Bounds on the magnetization of the Kondo–Heisenberg model on the diamond chain at n = 1

Spin-½ electrons move on an infinite one-dimensional lattice with sites A, B and C in each cell. Each site i also has a localized spin ½, labelled i′. Each cell's bonds, with the far end's cell offset in brackets, are A–B, A–C, B–A(1), C–A(1). Coordination numbers are 4 for A, and 2 for B and C.

  H = Σ_bonds [−t T_ij + J′ S_i′·S_j′] + Σ_sites J_K S_i·S_i′,

with T_ij = Σ_σ (c†_iσ c_jσ + h.c.) and S_i the spin at i. Here t = 1, J′ = 2 and J_K = −8. There is n = 1 electron per site. Let m be twice the total Sᶻ per site, and e(m) the lowest energy per site at that m. How large can m be in a ground state, with and without a field term −b m?

Bounds are rounded outwards (lower ones down, upper ones up), the lines' intercepts down, trial values Φ up and the exact e(2) in the safe direction; a tiny safety margin can shift even round values. Percentages come from the printed numbers, and the percentage of saturation is rounded up.

Lower bounds come from Anderson's argument. In a symmetry-averaged state equivalent terms have equal means, so one cell of H − 2bSᶻ has the same mean as any cluster operator h with the same total coefficient for each type of term. That mean is at least the lowest level of h over all particle numbers. The equivalent sites are B ~ C. The coefficients are optimized on the sites A0 B0 A1, and then on A0 B0 C0 A1 B1, there with T_ij and S_i·S_j allowed on further pairs, in 9 s a point. Sites are named by position, so B1 is site B of cell 1. Upper bounds are from matrix-product states of bond dimension up to 56. The gap between the two is given relative to the energy 1.421 that the lowest trial state gains over uncorrelated sites, filled at random so as to minimize just the on-site terms. These have energy −2.000.

At m = 1/3, with sites numbered from 1 as listed, the coefficients on three sites, at b = 0.44, round to
  h = −4(T_12 + T_23)/2 − 8(S_1·S_1′ + S_3·S_3′)/2 − 16 S_2·S_2′ + 8(S_1′·S_2′ + S_2′·S_3′)/2 − 0.88(Sᶻ_1 + Sᶻ_3)/2 − 0.88(Sᶻ_1′ + Sᶻ_3′)/2 − 1.76 Sᶻ_2 − 1.76 Sᶻ_2′.
With 0, 1, 2, … electrons the lowest levels are about −4.07, −9.75, −11.97, −12.623, −11.97, −9.75, −4.07. The proved minimum gives e ≥ [−12.6228 + 0.44]/3 ≥ −4.061.

At m = 5/3, the coefficients on three sites, at b = 2.33, round to
  h = −4(T_12 + T_23)/2 − 8(S_1·S_1′ + S_3·S_3′)/2 − 16 S_2·S_2′ + 8(S_1′·S_2′ + S_2′·S_3′)/2 − 4.66(Sᶻ_1 + Sᶻ_3)/2 − 4.66(Sᶻ_1′ + Sᶻ_3′)/2 − 9.32 Sᶻ_2 − 9.32 Sᶻ_2′.
The levels are about −5.94, −15.11, −16.89, −17.985, −16.89, −15.11, −5.94. The proved minimum gives e ≥ [−17.9854 + 2.33 × 5]/3 ≥ −2.112.

The table's other lower bounds, including all those on 5 sites, come from separate certificates that are not shown. Unless stated otherwise, what follows uses the better lower bound in each row. Full polarization is m = 2. Each certificate holds at every m, as a line of slope b below e(m).
m | lower bound, 3 sites | lower bound, 5 sites | upper bound | gap | the better bound's line
0 | −4.131 | −3.634 | −3.402 | 16% | −3.634
1/3 | −4.061 | −3.634 | −3.406 | 16% | −3.635 + 0.001m
2/3 | −3.826 | −3.556 | −3.421 | 9.5% | −4.061 + 0.757m
1 | −3.429 | −3.218 | −3.093 | 8.8% | −4.511 + 1.293m
4/3 | −2.810 | −2.724 | −2.628 | 6.8% | −5.188 + 1.848m
5/3 | −2.112 | −2.087 | −2.037 | 3.5% | −5.851 + 2.258m
The fully polarized state is a single product state, with e(2) = −4/3 exactly.

Without a field, no line may lie above a trial energy at the ground state's m. Here the state with m = 2/3 reaches −3.421, so m ≤ (−3.421 + 4.511)/1.293 ≤ 0.85. That is 43% of saturation at most. By convexity and spin reversal e(0) is the minimum, so full polarization costs at least −1.334 + 3.421 = 2.087 and at most −1.333 + 3.634 = 2.301 per site. To beat the state with m = 5/3, saturation needs b ≥ (−1.334 + 2.037)/(1/3) ≥ 2.109.

In a field, m minimizes e − bm. A line a + sm and a trial value Φ of e − bm then require a + (s − b)m ≤ Φ.
  At b = 0.5 the state with m = 2/3 reaches −3.754, so m ≥ (−3.754 + 3.634)/(0 − 0.5) ≥ 0.24 and m ≤ (−3.754 + 4.511)/(1.293 − 0.5) ≤ 0.96.
  At b = 0.9 the state with m = 2/3 reaches −4.021, so m ≥ (−4.021 + 3.634)/(0 − 0.9) ≥ 0.43 and m ≤ (−4.021 + 5.188)/(1.848 − 0.9) ≤ 1.24.
  At b = 1.4 the state with m = 4/3 reaches −4.494, so m ≥ (−4.494 + 4.061)/(0.757 − 1.4) ≥ 0.67 and m ≤ (−4.494 + 5.188)/(1.848 − 1.4) ≤ 1.55.
  At b = 1.8 the state with m = 5/3 reaches −5.037, so m ≥ (−5.037 + 4.511)/(1.293 − 1.8) ≥ 1.03 and m ≤ (−5.037 + 5.851)/(2.258 − 1.8) ≤ 1.78.

Convexity also brackets the field that holds a given m between chords (lower limits under 0.01 are left out):
  m = 1/3: b ≤ (−3.421 + 3.634)/(1/3) ≤ 0.64
  m = 2/3: b ≤ (−3.093 + 3.556)/(1/3) ≤ 1.39
  m = 1: b ≥ (−3.218 + 3.421)/(1/3) ≥ 0.60 and b ≤ (−2.628 + 3.218)/(1/3) ≤ 1.77
  m = 4/3: b ≥ (−2.724 + 3.093)/(1/3) ≥ 1.10 and b ≤ (−2.037 + 2.724)/(1/3) ≤ 2.07
  m = 5/3: b ≥ (−2.087 + 2.628)/(1/3) ≥ 1.62 and b ≤ (−1.333 + 2.087)/(1/3) ≤ 2.27